The ground-state spin of spins 1/2 on a polyhedron of 5 triangles, 3 quadrilaterals and 3 pentagons

All 12 sites have spin s = 1/2. H = Σ J Sᵢ·Sⱼ over 21 bonds:
J = 1 on the path 1–2–…–12, 1–3, 1–10, 2–8, 3–5, 4–11, 4–12, 5–7, 6–9, 8–10, 9–12
Without diagonalizing, which total spin from 0 to 6 has the least energy E(S)? M is the total Sᶻ.

Bounds are rounded outwards (lower ones down, upper ones up). Differences and the percentage come from the printed bounds.

Lieb–Mattis fails on the loop 1–2–3–1, with its 3 antiferromagnetic bonds. A best collinear state turns 2, 4, 7, 9, 10 down and frustrates 1–3, 3–5, 5–6, 9–10, 11–12, for an energy −5.25 + 2×1.25 = −2.75 and |M| = 1. Others tie with it at |M| = 0.

S(A) sums the spins on the sites A, and a ⊗ b → c gives the sizes of two spins and of their sum. In a coupled state Sᵢ acts as gᵢS(A) (projection theorem), with g = 1 at first. Joining A to B adds the energy K times the product S(A)·S(B), where K = Σ J gᵢgⱼ over the bonds between them:
  Align S(1,8) to 1: g = 1/2.
  Align S(5,9) to 1: g = 1/2.
  Align S(7,10) to 1: g = 1/2.
  S₃ with S₄, 1/2 ⊗ 1/2 → 0: product (0 − 0.75 − 0.75)/2 = −0.75, K = 1, energy −0.75.
  S(1,8) with S₂, 1 ⊗ 1/2 → 1/2: product (0.75 − 2 − 0.75)/2 = −1, K = 2×1×(1/2) = 1, energy −1; g scales by (2 − 1)/0.75 = 4/3 and −1/3.
  S(1,2,8) with S(7,10), 1/2 ⊗ 1 → 1/2: product (0.75 − 0.75 − 2)/2 = −1, K = 3×1×(1/2)×(2/3) = 1, energy −1; g scales by (0.75 − 1)/0.75 = −1/3 and 4/3.
  S(1,2,7,8,10) with S₁₂, 1/2 ⊗ 1/2 → 1: product (2 − 0.75 − 0.75)/2 = 0.25, K = 0, energy 0; g scales by 1/2 and 1/2.
  S(5,9) with S₆, 1 ⊗ 1/2 → 1/2: product (0.75 − 2 − 0.75)/2 = −1, K = 2×1×(1/2) = 1, energy −1; g scales by (2 − 1)/0.75 = 4/3 and −1/3.
  S(1,2,7,8,10,12) with S₁₁, 1 ⊗ 1/2 → 1/2: product (0.75 − 2 − 0.75)/2 = −1, K = 1×(1/3) + 1×(1/2) = 5/6, energy −5/6; g scales by (2 − 1)/0.75 = 4/3 and −1/3.
  S(1,2,7,8,10,11,12) with S(5,6,9), 1/2 ⊗ 1/2 → 0: product (0 − 0.75 − 0.75)/2 = −0.75, K = 2×1×(4/9)×(2/3) + 1×(−1/3)×(4/9) + 1×(−4/27)×(2/3) + 1×(2/3)×(2/3) = 64/81, energy −16/27.
So min E ≤ −0.75 − 3×1 − 5/6 − 16/27 = −559/108, with S = 0. A matrix-product state certifies E(0) ≤ −5.7991. Any sector with a lower bound above that is out.

Split H − 3M into solvable pieces, whose minima add up to a lower bound. M′ is a piece's own M:
  S₈·S(2,7) − 1.5M′ is least at 1/2 ⊗ 1 → 1/2: −1 − 1.5×(1/2) = −1.75; likewise S₉·S(6,12) and S₁₀·S(1,11)
  0.5 S(1,2,3)² − 1.5M′ is least at spin 1/2: 0.5×0.75 − 1.5×(1/2) = −0.375; likewise S(4,11,12)² and S(5,6,7)²
  0.5 S(3,4,5)² − 1.5M′ is least at spin 1/2: 0.5×0.75 − 1.5×(1/2) = −0.375
  0.5 S(8,9,10)² − 1.5M′ is least at spin 1/2: 0.5×0.75 − 1.5×(1/2) = −0.375
The pieces' fields total 2×1.5 = 3 on every site. Subtract the squares' s(s+1) terms, 5.625. The sum is −3×1.75 − 3×0.375 − 0.375 − 0.375 − 5.625 = −12.75, so at M = S, E(S) ≥ −12.75 + 3S. That reaches −5.7991 at S ≈ 2.32, and excludes S ≥ 3.

A moment bound minimizes ⟨H⟩ requiring only ⟨O†O⟩ ≥ 0 for spin polynomials O of a given degree (at degree 3, scalars and vectors on connected sites), and that S² acts as S(S+1) in the moments used. Optimality adds two facts about a sector's lowest state: ⟨[H, Sᵢ·Sⱼ×Sₖ]⟩ = 0, and ⟨[O, [H, O]]⟩ ≥ 0 for O = Σ c Sᵢ·Sⱼ. Certified bounds on E(S) (costs are for S = 0), with a dash where one wasn't run:
S | multiplets | degree 1 (14 moments, <0.1 s) ≥ | degree 2 (279, 0.3 s) ≥ | + optimality (279, 0.5 s) ≥ | + degree 3 (1195, 2 s) ≥ | trial ≤
0 | 132 | −10.1251 | −5.9737 | −5.9466 | −5.8204 | −5.7991
1 | 297 | −9.6728 | −5.7280 | −5.6621 | −5.5152 | −5.3835
2 | 275 | −8.7641 | −4.7960 | – | – | –
The spins not listed are already excluded.

Degree 1 removes none; degree 2 removes S = 1 and 2. E(0) is enclosed to 0.0213 (0.37% of 5.7991). So the ground state has S = 0. The lowest level of another spin lies between −5.5152 + 5.7991 = 0.2839 and −5.3835 + 5.8204 = 0.4369 higher. In H − hM, no higher spin crosses before h = 0.2839.

Uncertified, symmetrized ⟨Sᵢ·Sⱼ⟩ at S = 0 in the last relaxation (trial state in brackets), for one bond of each symmetry class: −0.24 (−0.24) on 1–2, −0.21 (−0.21) on 1–3, −0.44 (−0.44) on 1–10, −0.24 (−0.23) on 3–4, −0.16 (−0.16) on 8–9.